Three-spin clusters in a Heisenberg magnet on a triangle with three tails

Site i has spin sᵢ and spin vector Sᵢ (ħ = 1). Enclose the lowest eigenvalue E₀ of
  (a) H = 2S₁·S₂ + S₁·S₃ + S₁·S₄ + 2S₂·S₃ + S₂·S₅ + S₃·S₆, with all spins 1/2
  (b) H = S₁·S₂ + 2S₁·S₃ + 2S₁·S₄ + S₂·S₃ + 2S₂·S₅ + 2S₃·S₆, with all spins 1/2

Bounds are rounded outwards (lower ones down, upper ones up). Percentages come from the rounded numbers as printed.

(a) Giving each term its own lowest eigenvalue, E₀ ≥ −6. On the doublets of three spins ½, the swaps 2Sᵢ·Sⱼ + ½ act as reflections in mirrors 60° apart. So a cluster with couplings u, v, w has the levels −(u + v + w)/4 ± R/2, with R² = u² + v² + w² − uv − uw − vw, and a quartet at (u + v + w)/4. Split H into these parts:
  S₁·S₂ + S₁·S₃ + S₂·S₃ has R² = 1 + 1 + 1 − 1 − 1 − 1 = 0, minimum −3/4
  (2/3)S₁·S₂ + S₁·S₄ has R² = 4/9 + 1 − 2/3 = 7/9, minimum −5/12 − √7/6
  (1/3)S₁·S₂ + (1/2)S₂·S₅ has R² = 1/9 + 1/4 − 1/6 = 7/36, minimum −5/24 − √7/12
  (1/3)S₂·S₃ + (1/2)S₂·S₅ has R² = 7/36, minimum −5/24 − √7/12
  (2/3)S₂·S₃ + S₃·S₆ has R² = 7/9, minimum −5/12 − √7/6
The shared terms add up: 1 + 2/3 + 1/3 = 2 for S₁·S₂; 1 + 1/3 + 2/3 = 2 for S₂·S₃; 1/2 + 1/2 = 1 for S₂·S₅. So E₀ ≥ −2 − √7/2 ≥ −3.3229.

For an upper bound, take a + b + c, where a = (1,2)(3,6)(4,5), b = (1,4)(2,5)(3,6), c = (1,4)(2,3)(5,6) are products of singlets (↑↓ − ↓↑)/√2. Between two of them, Sᵢ·Sⱼ is −3/4 or 3/4 times the overlap if their bonds link i to j in an odd or even number of steps, and otherwise 0. So
  ⟨a|H|a⟩ = (3/4)(−2 − 1) = −9/4
  ⟨a|b⟩ = 1/2, ⟨a|H|b⟩ = (3/8)(−2 − 1 − 1 − 1) = −15/8
  ⟨a|c⟩ = 1/4, ⟨a|H|c⟩ = (3/16)(−2 + 1 − 1 − 2 − 1 − 1) = −9/8
  ⟨b|H|b⟩ = (3/4)(−1 − 1 − 1) = −9/4
  ⟨b|c⟩ = 1/2, ⟨b|H|c⟩ = (3/8)(−1 − 2 − 1 − 1) = −15/8
  ⟨c|H|c⟩ = (3/4)(−1 − 2) = −9/4
and ⟨H⟩ = [−9/4 + 2·(−15/8) + 2·(−9/8) − 9/4 + 2·(−15/8) − 9/4]/[1 + 2·(1/2) + 2·(1/4) + 1 + 2·(1/2) + 1] = −3.

Hence −3.3229 ≤ E₀ ≤ −3, a gap of 11% of the trial energy's depth below the spectrum's mean (at 0). Numerically (uncertified) E₀ ≈ −3.0000, so the lower bound has all of the slack.

(b) Term by term, E₀ ≥ −15/2. Split H into these parts:
  (1/3)S₁·S₂ + (1/3)S₁·S₃ + (1/3)S₂·S₃ has R² = 1/9 + 1/9 + 1/9 − 1/9 − 1/9 − 1/9 = 0, minimum −1/4
  (1/3)S₁·S₂ + (2/3)S₁·S₄ has R² = 1/9 + 4/9 − 2/9 = 1/3, minimum −1/4 − √3/6
  (1/3)S₁·S₂ + (2/3)S₂·S₅ has R² = 1/3, minimum −1/4 − √3/6
  (2/3)S₁·S₃ + (4/3)S₁·S₄ has R² = 4/9 + 16/9 − 8/9 = 4/3, minimum −1/2 − √3/3
  S₁·S₃ + 2S₃·S₆ has R² = 1 + 4 − 2 = 3, minimum −3/4 − √3/2
  (2/3)S₂·S₃ + (4/3)S₂·S₅ has R² = 4/3, minimum −1/2 − √3/3
Here 1/3 + 1/3 + 1/3 = 1 for S₁·S₂; 1/3 + 2/3 + 1 = 2 for S₁·S₃; 1/3 + 2/3 = 1 for S₂·S₃; 2/3 + 4/3 = 2 for S₁·S₄, S₂·S₅. So E₀ ≥ −5/2 − 3√3/2 ≥ −5.0981.

For an upper bound, take a + 3b, where a = (1,3)(2,5)(4,6), b = (1,4)(2,5)(3,6). So
  ⟨a|H|a⟩ = (3/4)(−2 − 2) = −3
  ⟨a|b⟩ = 1/2, ⟨a|H|b⟩ = (3/8)(−2 − 2 − 2 − 2) = −3
  ⟨b|H|b⟩ = (3/4)(−2 − 2 − 2) = −9/2
and ⟨H⟩ = [−3 + 6·(−3) + 9·(−9/2)]/[1 + 6·(1/2) + 9] = −123/26 ≤ −4.7307.

Hence −5.0981 ≤ E₀ ≤ −4.7307, a gap of 7.8% of the trial energy's depth below the spectrum's mean (at 0). Numerically E₀ ≈ −4.7913, so the lower bound has 84% of the slack.